A moment hierarchy for spins 5/2 on a polyhedron of 16 triangles and 10 quadrilaterals

All 20 sites have spin s = 5/2. H = Σ J Sᵢ·Sⱼ over 44 bonds:
J = 1 on the path 1–2–…–20, 1–3, 1–4, 1–7, 2–15, 2–16, 3–13, 3–14, 4–6, 4–11, 5–9, 5–11, 6–8, 7–16, 8–16, 8–18, 9–18, 10–12, 10–18, 11–13, 12–19, 13–20, 14–20, 15–17, 17–19, 17–20
It has 3.7×10¹⁵ states and 8 site symmetries. Enclose its ground-state energy E₀.

Bounds are rounded outwards (lower ones down, upper ones up). Gaps and percentages come from the printed bounds.

Luttinger–Tisza. As a matrix, J + diag(μ) ⪰ 0 for μ = 2 on {1,5,7,9,12,14,15,19}, 4 on {2,6,10,20} and 3 on {3,4,8,11,13,16,17,18}. Then H + ½Σ μSᵢ² is a sum of squares, and E₀ ≥ −½Σ μ s(s+1) = −½(8×2×8.75 + 4×4×8.75 + 8×3×8.75) ≥ −245.00. With s² instead, unentangled states have ⟨H⟩ ≥ −175.00.

Or split H into solvable pieces and their symmetry images, and add up the minima. S(A) sums the spins on the sites A:
  (1/3) S₃·S(2,4,13,14) ≥ −(1/3)×(5/2)×(10 + 1) = −55/6 [8 images]
  (1/3) S₁·S(2,4,7) ≥ −(1/3)×(5/2)×(15/2 + 1) = −85/12 [8 images]
  (1/3) S(1,2,3)² ≥ (1/3)×(1/2)×(3/2) = 1/4 [8 images]
  (1/6) S(1,3,4)² ≥ (1/6)×(1/2)×(3/2) = 1/8 [8 images]
  (1/3) S₁·S₇ ≥ −(1/3)×(5/2)×(5/2 + 1) = −35/12; likewise S₅·S₉, S₁₂·S₁₉ and S₁₄·S₁₅
Pairs in several pieces get their full J: 2/3 + 1/3 = 1 on 1–2, 1–3, 2–3; 3×1/3 = 1 on 1–4, 1–7, 3–4 (and pairs equivalent by symmetry). Subtract the squares' s(s+1) terms, 12×(35/4) = 105. So E₀ ≥ −8×55/6 − 8×85/12 + 8×1/4 + 8×1/8 − 4×35/12 − 105 = −731/3. Luttinger–Tisza's optimum would make (1/3) S₃·S(2,4,13,14) ≈ −11.7, below its minimum.

Matrix-product states of spin 0 keeping 10, 30, 100 and 300 multiplets (130 s) certify E₀ ≤ −190.98, −195.27, −196.78 and −197.07. From below, minimize ⟨H⟩ over moments that obey ⟨O†O⟩ ≥ 0 for O in a growing span of operators, and two commutator conditions that any ground state meets. Quadratics are Sᵢ·Sⱼ, Sᵢ×Sⱼ and the symmetric traceless tensors SᵢᵃSⱼᵇ (also with i = j). Gaps are relative to the best trial energy, −197.07:
  the identity and the 20 spins, which is Luttinger–Tisza with the best μ (30 moments, <0.1 s): E₀ ≥ −245.00, gap 24%
  + quadratics on the 44 bonds (502 moments, 0.4 s): E₀ ≥ −199.03, gap 0.99%
  + quadratics on 120 pairs within distance 2 (1991 moments, 9 s): E₀ ≥ −198.32, gap 0.63%
  + quadratics on all 190 pairs (2390 moments, 16 s): E₀ ≥ −198.05, gap 0.50%
  + ⟨[H, Sᵢ·Sⱼ×Sₖ]⟩ = 0 (2390 moments, 17 s): E₀ ≥ −197.98, gap 0.46%
  + ⟨[O†, [H, O]]⟩ ≥ 0 (2390 moments, 63 s): E₀ ≥ −197.81, gap 0.38%
So −9.891 ≤ E₀/20 ≤ −9.853. Entanglement gains at least −175 + 197.07 = 22.07, and the enclosure's width, 0.74, is 3.4% of that.

The quadratics gain 46.95 in reaching −198.05. That bound falls to −202.10 (9% of the gain lost) without Sᵢ·Sⱼ, falls to −231.11 (70% of the gain lost) without Sᵢ×Sⱼ and barely changes without the tensors.

Uncertified mean ⟨Sᵢ·Sⱼ⟩ in the last relaxation (trial state in brackets), for 60 of the 190 pairs:
  distance 1: −6.33 (−6.44) on 8 pairs like 1–2, 4.74 (5.13) on 8 pairs like 1–3, −6.62 (−6.71) on 8 pairs like 1–4, −7.47 (−7.44) on 4 pairs like 1–7, −6.43 (−6.48) on 8 pairs like 2–3, −6.35 (−6.42) on 8 pairs like 3–4
  distance 2: −4.04 (−4.48) on 8 pairs like 1–5
  distance 3: 3.66 (4.21) on 4 pairs like 1–9
  distance 4: −3.39 (−4.08) on 4 pairs like 1–19
The pieces' gap of 24% arises as the trial state's unrounded correlations give (1/3) S₃·S(2,4,13,14) ≈ −8.68 against −55/6, (1/3) S₁·S(2,4,7) ≈ −6.86 against −85/12, (1/3) S(1,2,3)² ≈ 3.6 against 0.25, (1/6) S(1,3,4)² ≈ 1.7 against 0.125 and (1/3) S₁·S₇ ≈ −2.48 against −35/12.

With ⟨H⟩ at most the trial energy, quadratics and commutators certify that in any ground state ⟨Sᵢ·Sⱼ⟩, averaged over the 8 pairs like 1–3, is in [3.71, 5.41], out of [−8.75, 6.25]. Likewise S(S+1) ≤ 4.5, so the total spin is at most 1.